Ground-state bootstrap of a ring of quartic oscillators with one diagonal

On the whole of ℝ⁴, with ħ = 1, H = ½(p_x² + p_y² + p_z² + p_w²) + V and
  V = (x⁴ + y⁴ + z⁴ + w⁴) + 2[(x − w)² + (x − z)²] + 0.5[(x − y)² + (y − z)² + (z − w)²] + 0.1x².
Bound the ground energy E₀ on both sides.

Bounds, including derived ones, are rounded outwards (lower ones down, upper ones up). Widths, growth factors and percentages come from the printed numbers, and keep two significant digits.

Expanded, V = x⁴ + y⁴ + z⁴ + w⁴ + 4.6x² − xy − 4xz − 4xw + y² − yz + 3z² − zw + 2.5w². The ground state is invariant under (x, y, z, w) → (−x, −y, −z, −w). The partial derivatives of V are
  V_x = 4x³ + 9.2x − y − 4z − 4w
  V_y = 4y³ − x + 2y − z
  V_z = 4z³ − 4x − y + 6z − w
  V_w = 4w³ − 4x − z + 5w
Stationarity, ⟨[H, O]⟩ = 0, gives
  O = xp_x: ⟨p_x²⟩ = 4⟨x⁴⟩ + 9.2⟨x²⟩ − ⟨xy⟩ − 4⟨xz⟩ − 4⟨xw⟩
  O = yp_y: ⟨p_y²⟩ = 4⟨y⁴⟩ − ⟨xy⟩ + 2⟨y²⟩ − ⟨yz⟩
  O = zp_z: ⟨p_z²⟩ = 4⟨z⁴⟩ − 4⟨xz⟩ − ⟨yz⟩ + 6⟨z²⟩ − ⟨zw⟩
  O = wp_w: ⟨p_w²⟩ = 4⟨w⁴⟩ − 4⟨xw⟩ − ⟨zw⟩ + 5⟨w²⟩
  O = xp_y − yp_x: −4⟨x³y⟩ + 4⟨xy³⟩ − ⟨x²⟩ − 7.2⟨xy⟩ − ⟨xz⟩ + ⟨y²⟩ + 4⟨yz⟩ + 4⟨yw⟩ = 0
  O = xp_z − zp_x: −4⟨x³z⟩ + 4⟨xz³⟩ − 4⟨x²⟩ − ⟨xy⟩ − 3.2⟨xz⟩ − ⟨xw⟩ + ⟨yz⟩ + 4⟨z²⟩ + 4⟨zw⟩ = 0
So E₀ = ⟨ε⟩, with ε = 3x⁴ + 3y⁴ + 3z⁴ + 3w⁴ + 9.2x² − 2xy − 8xz − 8xw + 2y² − 2yz + 6z² − 2zw + 5w².

Every state has ⟨O†O⟩ ≥ 0, and the ground state also has ⟨O†[H, O]⟩ ≥ 0, as O cannot lower its energy. For O = ∂_x + W, with a polynomial W, these are ⟨P⟩ ≥ 0 and ⟨N⟩ ≥ 0, where
  P = xV_x + W² − W_x, N = ½V_xx − 2WV_x + 0.5|∇W|², and likewise in the other variables.

From below:
  O = ∂_x + 2.9x − 0.3y − 0.8z − 0.8w: P₁ = 4x⁴ + 17.61x² − 2.74xy − 8.64xz − 8.64xw + 0.09y² + 0.48yz + 0.48yw + 0.64z² + 1.28zw + 0.64w² − 2.9
  O = ∂_y − 0.3x + 1.7y − 0.3z − 0.1w: P₂ = 4y⁴ + 0.09x² − 2.02xy + 0.18xz + 0.06xw + 4.89y² − 2.02yz − 0.34yw + 0.09z² + 0.06zw + 0.01w² − 1.7
  O = ∂_z − 0.8x − 0.3y + 2.4z − 0.3w: P₃ = 4z⁴ + 0.64x² + 0.48xy − 7.84xz + 0.48xw + 0.09y² − 2.44yz + 0.18yw + 11.76z² − 2.44zw + 0.09w² − 2.4
  O = ∂_w − 0.8x − 0.1y − 0.3z + 2.2w: P₄ = 4w⁴ + 0.64x² + 0.16xy + 0.48xz − 7.52xw + 0.01y² + 0.06yz − 0.44yw + 0.09z² − 2.32zw + 9.84w² − 2.2
  ε − 0.5P₁ − 0.5P₂ − 0.5P₃ − 0.5P₄ = x⁴ + y⁴ + z⁴ + w⁴ − 0.29x² + 0.06xy − 0.09xz − 0.19xw − 0.54y² − 0.04yz + 0.06yw − 0.29z² − 0.29zw − 0.29w² + 4.6
This is 4.32 plus a sum of squares, whose exact Gram matrix has size 11.
Hence E₀ ≥ 4.32.

From above:
  O = ∂_x + 3.7x: N₅ = −29.6x⁴ − 62.08x² + 7.4xy + 29.6xz + 29.6xw + 11.445
  O = ∂_y + 2.7y + 0.1w: N₆ = −21.6y⁴ − 0.8y³w + 5.4xy + 0.2xw − 4.8y² + 5.4yz − 0.4yw + 0.2zw + 4.65
  O = ∂_z + 3.3z + 0.1w: N₇ = −26.4z⁴ − 0.8z³w + 26.4xz + 0.8xw + 6.6yz + 0.2yw − 33.6z² + 5.4zw + 0.2w² + 8.45
  O = ∂_w + 0.1y + 0.1z + 3.2w: N₈ = −0.8yw³ − 0.8zw³ − 25.6w⁴ + 0.8xy + 0.8xz + 25.6xw + 0.2yz − yw + 0.2z² + 5.4zw − 26w² + 7.63
  −ε − 0.14N₅ − 0.19N₆ − 0.16N₇ − 0.17N₈ = 1.144x⁴ + 1.104y⁴ + 0.152y³w + 0.136yw³ + 1.224z⁴ + 0.128z³w + 0.136zw³ + 1.352w⁴ − 0.5088x² − 0.198xy − 0.504xz − 0.662xw − 1.088y² − 0.116yz + 0.214yw − 0.658z² + 0.18zw − 0.612w² − 5.1349
This is −5.96 plus a sum of squares, whose exact Gram matrix has size 11.
Hence E₀ ≤ 5.96.

Give weight 1 to x, y, z and w and weight 2 to each momentum. Both conditions, for all O up to a total weight, and stationarity, for products of two such O, form a semidefinite program in the moments. Its least and greatest ⟨H⟩ bound E₀, and its duals are checked exactly. The width between the bounds is relative to the zero-point energy, E₀ − min V ≈ 4.87.

constraints | free moments | lower | upper | width | seconds
⟨V⟩ with position moments only | 45 | 0 | none | — | 0.04
weight 2, without ⟨O†[H, O]⟩ ≥ 0 | 39 | 4.45 | none | — | 0.07
weight 2 (19 operators) | 39 | 4.45 | 5.57 | 0.23 | 0.1
weight 3 (55 operators) | 143 | 4.8637 | 4.891 | 0.0056 | 3

Trial states give E₀ ≤ 5.09 (Hartree product) and E₀ ≤ 4.8654 (15 oscillator states a variable). The bootstrap's upper bound passes the first at weight 3.

With constraints left out at weight 3, each bound's distance from the opposite end of the best interval, [4.8637, 4.8654], grows by the factor in brackets:

restriction | lower | upper
no O above weight 2 mixes three variables | 4.8636 (×1.1) | 4.891 (×1.0)
⟨O†[H, O]⟩ ≥ 0 only to weight 2, stationarity kept | 4.45 (×240) | 5.57 (×26)
no O of weight 3 acts on x | 4.792 (×43) | 4.98 (×4.3)
no O of weight 3 acts on z | 4.775 (×53) | 5.01 (×5.4)
no O of weight 3 acts on w | 4.76 (×62) | 5.03 (×6.1)

The same constraints bound other means. The further columns are uncertified.

mean of | certified at weight 3 | a loose optimum at weight 2, without ⟨O†[H, O]⟩ ≥ 0 | Hartree product state
x² | [0.1820, 0.1856] | 0.23 | 0.15
y² | [0.2360, 0.2431] | 0.31 | 0.23
z² | [0.1994, 0.2035] | 0.25 | 0.18
w² | [0.2097, 0.2142] | 0.27 | 0.19
xy | [0.0249, 0.0294] | 0.057 | 0 within 10⁻⁴
zw | [0.0363, 0.0401] | 0.075 | 0 within 10⁻⁴
yw | [0.0129, 0.0179] | 0.041 | 0 within 10⁻⁴
x⁴ | [0.0965, 0.1012] | 0.052 | 0.067
p_x² | [1.6009, 1.6077] | 1.48 | 1.66

O = x + 0.86y + 0.96z + 0.97w − 0.07x³ has zero mean, ⟨O[H, O]⟩ ≤ 1.7651 and ⟨O²⟩ ≥ 1.1099, so E₁ − E₀ ≤ 1.591 (diagonalization gives 1.539). A Gaussian with variances 0.15, 0.23, 0.18 and 0.19 gives E₀ ≤ 5.096, above the best upper bound by 4.7% of the zero-point energy. The harmonic approximation min V + ½Σω, with min V ≈ 0 and ω ≈ 0.22, 1.58, 2.58, 3.61, gives 3.995, which is provably too low.